The transverse-field Ising model on a trivalent cage of 2 triangles, 2 quadrilaterals and 2 pentagons, at Γ = 4

With Pauli matrices on 8 sites, H = C − Γ Σ Xᵢ and C = Σ J ZᵢZⱼ over 12 bonds:
J = 2 on 2–3, 4–8
J = 1 on 1–2, 1–3, 1–6, 4–5, 5–6, 5–8, 6–7
J = −1 on 2–7, 3–4, 7–8
Bound the lowest energy E₀.

Bounds are rounded outwards (lower ones down, upper ones up), and the values g(b) are rounded down before they are summed. Errors come from the printed bounds.

C is least, −10, in 2 configurations, such as {3,4,6} down, which frustrates 1–2, 5–8. So −10 − 8×4 = −42 ≤ E₀ ≤ −32, the energy with every X = 1. Give each site half of its bonds' energy, of size at most ½Σ|J|. Xᵢ anticommutes with that, so E₀ ≥ −4×√(4² + 1.5²) − 4×√(4² + 2²) ≥ −34.977.

No off-diagonal element is positive, so E₀ ≥ min Hψ/ψ over configurations, for any ψ > 0 (Barta). Take ψ = r^(C/2) with r = 0.8864. If flipping site i raises C by 2bᵢ, then Hψ/ψ = Σ g(bᵢ) with g(b) = −b/2 − 4×0.8864ᵇ, which is at least −4.47 at b = 4, −4.286 at 3, −4.143 at 2, −4.046 at 1, −4 at 0, −4.013 at −1, −4.091 at −2, −4.244 at −3, −4.48 at −4. The worst configuration at each value of C:
C | configurations | down spins of the worst | Hψ/ψ
−10 | 2 | {3,4,6} | 2g(4) + 2g(3) + 2g(2) + 2g(1) ≥ −33.89
−8 | 6 | {1,3,4,6} | 2g(4) + g(3) + 2g(2) + 2g(1) + g(−1) ≥ −33.617
−6 | 16 | {1,3,4,5,6} | 2g(4) + g(3) + 2g(2) + 3g(−1) ≥ −33.551
−4 | 42 | {3,4} | 2g(4) + 2g(2) + g(1) + 2g(−1) + g(−3) ≥ −33.542
−2 | 54 | {3,6} | 2g(3) + 2g(2) + g(1) + g(−1) + g(−2) + g(−4) ≥ −33.488
0 | 38 | {1,2,3,4,6} | g(4) + g(2) + 3g(1) + g(−2) + g(−3) + g(−4) ≥ −33.566
2 | 34 | {1…6} | g(4) + g(2) + g(1) + 2g(−1) + g(−2) + g(−3) + g(−4) ≥ −33.5
4 | 30 | {1,3,7} | g(2) + 2g(1) + g(0) + g(−1) + g(−3) + 2g(−4) ≥ −33.452
6 | 16 | {1,2,3,5,6} | 2g(1) + g(0) + g(−1) + g(−2) + g(−3) + 2g(−4) ≥ −33.4
8 | 12 | {1,2,3,6} | 2g(1) + g(−1) + g(−2) + g(−3) + 3g(−4) ≥ −33.88
10 | 6 | {1,2,3} | 3g(−1) + g(−2) + g(−3) + 3g(−4) ≥ −33.814
So Barta's bound is E₀ ≥ −33.89.

The eigenvector certifies −33.04309 ≤ E₀ ≤ −33.04308. It has mean X ≈ 0.97, and weight ≈ 0.027 on the 2 minima of C. Optimized Barta and Rayleigh bounds, with sizes counted after symmetry, and errors from that upper end relative to the 1.04308 that it gains below −32:
  log ψ ∝ C (1 parameter): −33.884 (81%) and −33.0334 (0.93%)
  a weight per bond (7 parameters): −33.512 (45%) and −33.0360 (0.68%)
  + ZᵢZⱼ at distance 2 (15 parameters): −33.086 (4.1%) and −33.04305 (<0.01%)
  + all ZᵢZⱼ (16 parameters): −33.078 (3.3%) and −33.04305 (<0.01%)
  + any function of each bᵢ (21 parameters): −33.056 (1.2%) and −33.04307 (<0.01%)
Minimizing ⟨H⟩ subject only to ⟨O†O⟩ ≥ 0 needs no enumeration. It gives −33.063 (1.9%; 53 moments) with O spanned by 1 and single Paulis, −33.063 (1.9%; 112 moments) with bond ZZ too and −33.04326 (0.017%; 672 moments, 0.4 s) with all bond strings.

The two simple lower bounds at other fields, each retuned, with wC shared out among the sites and the rest bounded by C's minimum:
Γ | w | anticommutation ≥ | r | Barta ≥ | E₀ ≤
0.25 | 0.15 | −11.41 | 0.48 | −10.44 | −10.12
1 | 0.6 | −15.63 | 0.688 | −13.43 | −12.06
3 | 1 | −27.84 | 0.8544 | −26.45 | −25.36
10 | 1 | −81.24 | 0.9516 | −80.78 | −80.43